Bosons with three-body repulsion on the chain at fixed chemical potential: moment bootstrap

Each site of the infinite chain holds any number of bosons, n = b†b. A site has 2 neighbours.
H = −Σ_⟨ij⟩ (b_i†b_j + h.c.) + (3/2) Σ n_i(n_i − 1) + ¼ Σ n_i(n_i − 1)(n_i − 2) − Σ n_i.
Bound e, the lowest energy per site over all particle numbers.

Bounds and proved ranges are rounded outwards (lower ends down, upper ends up). Gaps come from the rounded bounds.

For a first lower bound, dropping (b_i − b_j)†(b_i − b_j) ≥ 0 from every bond leaves (3/2)n(n − 1) + ¼n(n − 1)(n − 2) − 3n on each site. For n = 0, 1, 2, … this convex function starts 0, −3, −3, 3/2, so e ≥ −3.

Trial states give the upper bounds −2.030 from a mean-field product with ⟨n⟩ = 1.21 and |⟨b⟩| = 1.00; −2.128 from a product of clusters of 4 sites; −2.163, −2.189, −2.192 and −2.192 from matrix-product states of bond dimension 2, 4, 8 and 12.

The bootstrap works with the moments of a large periodic lattice's ground state, which stays a ground state when averaged over the space group, complex conjugation and the global phase. Let 1 be a neighbour of site 0, and average over the choices. Then
e = −⟨n⟩ + (3/2)⟨b†²b²⟩ + ¼⟨b†³b³⟩ − 2⟨b₀†b₁⟩.
Minimizing this under constraints that the ground state obeys gives a lower bound. For any operators O, the matrix ⟨O†O′⟩ is positive (positivity), and ⟨[H, O]⟩ = 0 (stationarity). As no O can lower the energy, the matrix G(O, O′) = ½⟨O†[H, O′] + O′†[H, O]⟩ is positive too (stability). For example,
G(b, b) = ⟨n⟩ − 3⟨b†²b²⟩ − ¾⟨b†³b³⟩ + 2⟨b₀†b₁⟩
G(b†, b†) = −1 + 5⟨n⟩ + (21/4)⟨b†²b²⟩ + ¾⟨b†³b³⟩ − 2⟨b₀†b₁⟩
G(n, n) = 2⟨b₀†b₁⟩
G(b², b²) = −⟨b†²b²⟩ − (15/2)⟨b†³b³⟩ − (3/2)⟨b†⁴b⁴⟩ + 4⟨b₀†²b₀b₁⟩
G(b†b², b†b²) = −2⟨b†²b²⟩ − 11⟨b†³b³⟩ − (27/4)⟨b†⁴b⁴⟩ − ¾⟨b†⁵b⁵⟩ + 4⟨b₀†²b₀b₁⟩ + 2⟨b₀†³b₀²b₁⟩
G(b†², b†²) = 2 + 49⟨n⟩ + 64⟨b†²b²⟩ + (39/2)⟨b†³b³⟩ + (3/2)⟨b†⁴b⁴⟩ − 8⟨b₀†b₁⟩ − 4⟨b₀†²b₀b₁⟩
G(b, b†b²) = −2⟨b†²b²⟩ − (9/2)⟨b†³b³⟩ − ¾⟨b†⁴b⁴⟩ + 2⟨b₀†²b₀b₁⟩

The first rung is positivity for the operators 1, b₀², b₀³, and b, b† and n on site 0 and its 2 neighbours. Later rungs add stationarity and stability, which grow with the moments in use, and these groups of operators with their adjoints (not counting any that the first rung has):
hops (16 operators): b_i†b_j, n_j on bonds with an end within two steps
far (24 operators): b within seven steps
two-step (6 operators): b_i†b_k for two-step paths that contain site 0
cubics (70 operators): b_i, n_i b_i, n_i b_j, b_i†b_j² on the hops' bonds
pairs (25 operators): b_i², b_i b_j there
quartics (37 operators): b_i†²b_i², b_i†²b_i b_j, n_i n_j there
integers: ⟨O†(n₀ − m)(n₀ − m − 1)O′⟩ is positive, for m = 0…3 and O of degree 2 or less
Each dual certificate is checked in interval arithmetic. Its residual is controlled by a priori bounds ⟨b†ᵏbᵏ⟩ ≤ 2.0, 2.0, 1.9, 2.3, … for k = 1, 2, …, which follow from G(bᵏ, bᵏ) ≥ 0.

Each row keeps the earlier constraints. Where there was a choice, the first column shows the gap that each candidate would leave, and the best was taken. Gaps to −2.192 are relative to the size of the best trial state's hopping energy, which is 2.12.
gap if added | added | moments | largest matrix | e ≥ | gap | seconds (other candidates excluded)
– | first rung | 7 | 4 | −3.376 | 56% | 0.02
– | stationarity and stability | 12 | 4 | −3.376 | 56% | 0.02
hops 15%, far 56%, two-step 38%, cubics 10%, pairs 56%, quartics 49%, integers 38% | cubics | 123 | 38 | −2.408 | 10% | 0.09
hops 3.8%, far 10%, two-step 6.8%, pairs 10%, quartics 7.0%, integers 10% | hops | 187 | 38 | −2.272 | 3.8% | 0.2
far 3.7%, two-step 3.6%, pairs 3.8%, quartics 3.5%, integers 3.6% | quartics | 329 | 57 | −2.267 | 3.5% | 0.5
far 3.4%, two-step 3.3%, pairs 3.4%, integers 3.3% | two-step | 459 | 63 | −2.262 | 3.3% | 0.6
far 3.2%, pairs 3.2%, integers 3.1% | integers | 518 | 63 | −2.258 | 3.1% | 0.8
far 3.0%, pairs 2.8% | pairs | 613 | 63 | −2.251 | 2.8% | 0.9
– | far | 653 | 63 | −2.249 | 2.7% | 1
The last rung has 31 stationarity equations. Its gap is 4.1% without hops, 3.3% without quartics, 3.3% without stability, 3.1% without integers, 3.1% without cubics, 3.0% without two-step, 3.0% without pairs, 2.8% without far and still 2.7% without stationarity.

Some optimal moments of the first and last rungs follow. They are uncertified, and quantities at an optimum use their unrounded values. Extremizing a moment on the last rung, with the energy held below the best trial state's, proves a range for it. A dash marks a first-rung moment that isn't in e.
moment | first rung | last rung | proved range
⟨n⟩ | 1.50 | 1.26 | 1.07 to 1.41
⟨b†²b²⟩ | 0.75 | 0.75 | 0.47 to 1.03
⟨b₀†b₁⟩ | 1.50 | 1.07 | 0.91 to 1.21
⟨n₀n₁⟩ | – | 1.43 | 1.01 to 1.82
⟨b†³b³⟩ | 0.00 | 0.15 | 0.04 to 0.34
The density is strictly between 1 and 2, which excludes a Mott insulator of integer filling. In all, −2.249 ≤ e ≤ −2.192. Fitted to the last rung's moments, the operator A ≈ b₀ + 0.54n₀b₀ − 0.75 Σ_j b_j + 0.16n₀ Σ_j b_j − 0.18 Σ_j n_j b_j has ⟨A†A⟩ = 0.0041 before rounding, against 1.3 for its first term alone, so its square is a nearly tight constraint.

With stationarity, stability, cubics, hops and quartics added, at other chemical potentials:
coefficient of Σ n | e ≥ | trial state's e | ⟨n⟩
1/2 | −0.713 | −0.671 | 0.61 to 0.96
−1/4 | −1.401 | −1.343 | 0.84 to 1.23
−7/4 | −3.295 | −3.206 | 1.25 to 1.68
−5/2 | −4.48 | −4.37 | 1.43 to 1.88